Closed-form bounds for a benzenoid C₃₁H₁₇ radical of eight rings in the Hubbard model

The molecule is C₃₁H₁₇, with the SMILES [CH]1c2ccccc2-c2cc3cccc4c5c6ccccc6ccc5c5ccc1c2c5c34. Its 31 carbons, numbered in that order, have one π orbital each, and the 38 bonds are 1–2–…–31, 1–28, 2–7, 8–29, 10–31, 14–31, 15–24, 16–21 and 25–30. The Hamiltonian is H = −t Σ hᵢⱼ + U Σ nᵢ↑nᵢ↓, where hᵢⱼ = Σσ (c†ᵢσ cⱼσ + h.c.) hops along a bond. Here t = 1 and U = 2.4, so energies are in units of t.

We bracket E₀, the lowest energy of this finite lattice model with 31 π electrons, from the bond graph and its spectrum. Working figures are rounded, while bounds come from interval arithmetic.

Bounds are rounded outwards (lower ones down, upper ones up), and working figures to the nearest. Gaps and percentages come from the printed bounds.

The graph is bipartite, with the 16 atoms 1, 3, 5, 7, 9, 11, 13, 15, 17, 19, 21, 23, 25, 27, 29 and 31 on one sublattice and 15 on the other, so by Lieb's theorem the ground state has spin 1/2. Its adjacency matrix A has one zero eigenvalue, and the others are ±x, where y = x² solves y¹⁵ − 38y¹⁴ + 644y¹³ − … − 5398 = 0. So x = 2.6638, 2.4069, 2.1772, 2.0292, 1.8146, 1.5968, 1.4503, 1.4142, 1.2181, 1.1568, 1.0996, 0.9015, 0.8120, 0.7211 and 0.5337. Dropping the repulsion gives E₀ ≥ −2Σx ≥ −43.992.

Langer and Mattis's bound splits H − 18.6 by spin, into two copies of Tσ + 0.6Σsᵢ(nᵢσ − ½), where Tσ is one spin's hopping and sᵢ = 2nᵢ,−σ − 1 = ±1 is conserved. With s the diagonal matrix of those signs, each is at least −½tr√(A² + 0.36 − 0.6(As + sA)). Changing sign on one sublattice reverses only the last term, so by concavity it can be dropped:
E₀ ≥ 18.6 − tr√(A² + 0.36) ≈ 18.6 − 2(2.7305 + 2.4806 + 2.2584 + 2.1160 + 1.9112 + 1.7058 + 1.5695 + 1.5362 + 1.3579 + 1.3031 + 1.2526 + 1.0829 + 1.0096 + 0.9381 + 0.8030) − 0.6 = −30.1108, and the certified bound is E₀ ≥ −30.111.

Counting closed walks avoids the eigenvalues. From tr A² = 76, Jensen's inequality gives E₀ ≥ 18.6 − 31√(76/31 + 0.36) ≥ −33.381. The graph has 38 bonds, 59 two-bond paths, 94 three-bond paths, 14 three-armed stars and eight 6-cycles, so tr A⁴ = 2×38 + 4×59 = 312 and tr A⁶ = 2×38 + 12×59 + 6×94 + 12×14 + 12×8 = 1612. The Gauss rule with these moments of y = x² has nodes at the roots of 974y² − 6565y + 6292, 1.1570 and 5.5832, with weights 21.9330 and 9.0670. It can only overestimate √(y + 0.36), whose fourth derivative is negative, so E₀ ≥ −30.519, which recovers 88% of the 3.270 that Jensen lost.

For upper bounds, let the two spins fill the negative levels of −A with opposite staggered potentials ±Δ. At Δ = 0.4, with ω = √(x² + Δ²), each eigenvalue ±x contributes −x²/ω to the hopping energy and Δ/ω to the total staggered moment.

x | eigenvalues | ω | x²/ω | Δ/ω
2.6638 | 2 | 2.694 | 2.634 | 0.148
2.4069 | 2 | 2.440 | 2.374 | 0.164
2.1772 | 2 | 2.214 | 2.141 | 0.181
2.0292 | 2 | 2.068 | 1.991 | 0.193
1.8146 | 2 | 1.858 | 1.772 | 0.215
1.5968 | 2 | 1.646 | 1.549 | 0.243
1.4503 | 2 | 1.504 | 1.399 | 0.266
1.4142 | 2 | 1.470 | 1.361 | 0.272
1.2181 | 2 | 1.282 | 1.157 | 0.312
1.1568 | 2 | 1.224 | 1.093 | 0.327
1.0996 | 2 | 1.170 | 1.033 | 0.342
0.9015 | 2 | 0.986 | 0.824 | 0.406
0.8120 | 2 | 0.905 | 0.729 | 0.442
0.7211 | 2 | 0.825 | 0.630 | 0.485
0.5337 | 2 | 0.667 | 0.427 | 0.600
0.0000 | 1 | 0.400 | 0.000 | 1.000

The hopping energy is −42.228, and the moment per atom is m = 0.3288. Each atom's double occupancy is (1 − mᵢ²)/4, and uneven moments only lower the total, so this spin-density wave's repulsion is at most 18.6(1 − m²) ≈ 16.589, and E₀ ≤ −25.639. A self-consistent unrestricted determinant reaches −25.693, with |n↑ − n↓| = 0.49 (1), 0.45 (9), 0.40 (11), 0.39 (27), 0.38 (13), 0.37 (3), 0.35 (22, 26), 0.34 (6, 23), 0.33 (5, 20), 0.32 (4, 12, 17), 0.29 (18, 19, 25), 0.28 (8, 15), 0.27 (7), 0.26 (28), 0.25 (2, 10, 14, 24, 29), 0.24 (30, 31), 0.23 (16) and 0.22 (21) on the atoms in brackets.

A product of singlets puts the six-electron ground state on the hexagons {2, 3, 4, 5, 6, 7}, {10, 11, 12, 13, 14, 31}, {15, 16, 21, 22, 23, 24} and {25, 26, 27, 28, 29, 30} (at most −4.9928 each) and the two-electron one on 8–9, 17–18 and 19–20 (1.2 − √5.44 = −1.1324 each), and leaves one electron on atom 1. The other 11 bonds average to zero, so E₀ ≤ −23.368.

With the unrestricted determinant, −30.111 ≤ E₀ ≤ −25.693, a gap of 17% of that state's binding energy from separate atoms. The ground state is also a trial state at any other U′, with energy E₀ + (U′ − 2.4)D, where D = Σ⟨nᵢ↑nᵢ↓⟩. Langer and Mattis's bound is −43.992 at U′ = 0 and −18.326 at U′ = 6.5, so (−18.326 + 25.693)/4.1 ≤ D ≤ (−25.693 + 43.992)/2.4. The mean double occupancy D/31 therefore lies between 0.057 and 0.246.